Is there a complete gap above band 2 of a square lattice with plane group p4gm?

An atom in the infinite continuum has H = −∇² + V with

V = 5 cos x cos y − 1.5 (sin 3x sin 2y − sin 2x sin 3y).

Lengths are in units of a/2π and energies of (2πħ/a)²/2m, for a square of side a. Reciprocal vectors G = (h, j) have integer entries, and |G|² = h² + j². Bound Δ = min E₃(k) − max E₂(k), over the whole Brillouin zone of the primitive cell.

Bounds are rounded outwards (lower ones down, upper ones up), and squared distances are rounded up. Percentages and bounds on Δ come from the printed numbers, unless marked “before rounding” or “by slope”.

Term by term V ≥ −(5×1 + 1.5×2) = −8, and subdividing the cell proves V ≥ v = −6.38. Treated as separate oscillators (uncertified), the wells give no gap above band 2, to the digits shown.

well at (in units of π) | per primitive cell | V | curvatures κ | quanta √(2κ) | lowest level
(0.84, 0.16) | 4 | −6.37 | 17.8, 22.1 | 5.97, 6.65 | −0.06
(0.28, 0.54) | 8 | −1.59 | 1.90, 13.9 | 1.95, 5.27 | 2.02

Symmetry and time reversal leave 1/8 of the zone, a triangle with corners Γ = (0, 0), X = (1/2, 0) and M = (1/2, 1/2), where |k|² ≤ 1/2. Plane waves up to a cutoff give upper bounds. On the rest H(k) ≥ d(G) = (|G| − |k|max)² − 6.38. If every d exceeds −0.1, subtracting Σ V|G⟩⟨G|V/(d + 0.1) over them (Schur) gives a lower matrix, whose levels below −0.1 are lower bounds at every k. Where a coarse search puts the edges, the two matrices give:

G² up to | waves | least d | E₂ at Γ | E₃ at M
2 | 9 | (√4 − 0.707)² − 6.38 ≈ −4.7 | ≤ −1.49, no lower bound | ≤ 1.02, no lower bound
5 | 21 | (√8 − 0.707)² − 6.38 ≈ −1.9 | ≤ −2.04, no lower bound | ≤ 0.25, no lower bound
13 | 45 | (√16 − 0.707)² − 6.38 ≈ 4.5 | [−2.37, −2.18] | [−0.39, −0.15]
29 | 97 | (√32 − 0.707)² − 6.38 ≈ 18.1 | [−2.2503, −2.2453] | [−0.2474, −0.2396]
53 | 177 | (√58 − 0.707)² − 6.38 ≈ 41.4 | [−2.24822, −2.24816] | [−0.24463, −0.24458]

With 177 waves, the symmetry points and corners show that Δ ≤ −0.24 + 2.25 = 2.01:

k | levels for V = 0 | lower bands, roughly | E₂ | E₃
Γ | 0, 1 (×4) | −2.3 | [−2.25, −2.24] | [−0.24, −0.23]
X | 1/4 (×2), 5/4 (×4) | −2.3 | [−2.29, −2.28] | [−0.22, −0.21]
M | 1/2 (×4) | −2.3 | [−2.29, −2.28] | [−0.25, −0.24]

In between, use that H(k) − |k|² is affine in k. Cut the domain into six cells and freeze the two lowest states of each centre. Their top Ritz value is at least E₂ and convex in k, so the corners prove E₂ ≤ −2.22:

corners | top Ritz value there
Γ, (1/4, 0), (1/8, 1/8) | −2.22, −2.23, −2.24
(1/8, 1/8), (1/4, 0), (1/4, 1/4) | −2.24, −2.23, −2.24
(1/4, 0), (3/8, 1/8), (1/4, 1/4) | −2.23, −2.26, −2.24
(1/4, 0), X, (3/8, 1/8) | −2.24, −2.26, −2.26
(1/4, 1/4), X, (1/2, 1/4) | −2.22, −2.24, −2.26
(1/4, 1/4), (1/2, 1/4), M | −2.23, −2.26, −2.24

For E₃, cut the domain afresh, and in each cell add to the lower matrix a large multiple of the projector on the centre's two lowest states. That has rank two, so the least eigenvalue μ is still at most E₃. For any point c, μ − |k − c|² is concave in k, so its least value at the corners bounds the whole cell. With rounded entries this gives E₃ ≥ −0.31:

corners | μ there | c | squared distance to c | least difference
Γ, (1/4, 0), (1/4, 1/4) | −0.27, −0.24, −0.25 | (0.1, 0.1) | 0.02, 0.04, 0.05 | −0.30
(1/4, 0), (3/8, 1/8), (1/4, 1/4) | −0.24, −0.24, −0.26 | (0.25, 0.17) | 0.03, 0.02, 0.01 | −0.27
(1/4, 0), X, (3/8, 1/8) | −0.24, −0.23, −0.24 | (0.36, 0.02) | 0.02, 0.02, 0.02 | −0.26
(1/4, 1/4), X, (1/2, 1/4) | −0.28, −0.25, −0.25 | (0.34, 0.16) | 0.02, 0.06, 0.04 | −0.31
(1/4, 1/4), (1/2, 1/4), (3/8, 3/8) | −0.25, −0.25, −0.25 | (0.38, 0.25) | 0.02, 0.02, 0.02 | −0.27
(3/8, 3/8), (1/2, 1/4), M | −0.25, −0.25, −0.26 | (0.5, 0.4) | 0.02, 0.03, 0.01 | −0.28

Conversely, E₂ ≥ −2.248211 at Γ and E₃ ≤ −0.244580 at M, so Δ ≤ 2.003631. The slack is the distance to that, as a share of its size. Now bisect the worst cell repeatedly, each half keeping its parent's bound if that is better. Here the corner values and distances aren't rounded. For comparison, the last column uses only that √(E + 6.38) has slope at most 1 in k, with at least as many cells.

cells | max E₂ ≤ | min E₃ ≥ | Δ ≥ | slack | time | Δ ≥, by slope
1 + 1 | −2.09 | −0.49 | 1.60 | 20% | 17 ms | −1.33
6 + 6 | −2.226 | −0.291 | 1.935 | 3.4% | 0.1 s | 0.36
24 + 24 | −2.2469 | −0.2479 | 1.9990 | 0.23% | 0.5 s | 1.20
100 + 100 | −2.248168 | −0.244630 | 2.003538 | 0.0046% | 2.4 s | 1.62

So 2.003538 ≤ Δ ≤ 2.003631, and the gap is complete. Before rounding, the cutoff's uncertainty in the two levels behind the upper bound makes up nearly all of this interval. Discarding the cells whose bounds rule them out puts the maximum within 0.07 of Γ and the minimum within 0.13 of M, up to symmetry, so the gap is indirect.

The same proof at other depths gives:

V scaled by | max E₂ | min E₃ | Δ
0.25 | [0.31, 0.32] | [0.68, 0.69] | [0.36, 0.38]
0.5 | [−0.47, −0.46] | [0.63, 0.64] | [1.09, 1.11]
0.75 | [−1.33, −1.32] | [0.33, 0.34] | [1.65, 1.67]
1 | [−2.248211, −2.248168] | [−0.244630, −0.244580] | [2.003538, 2.003631]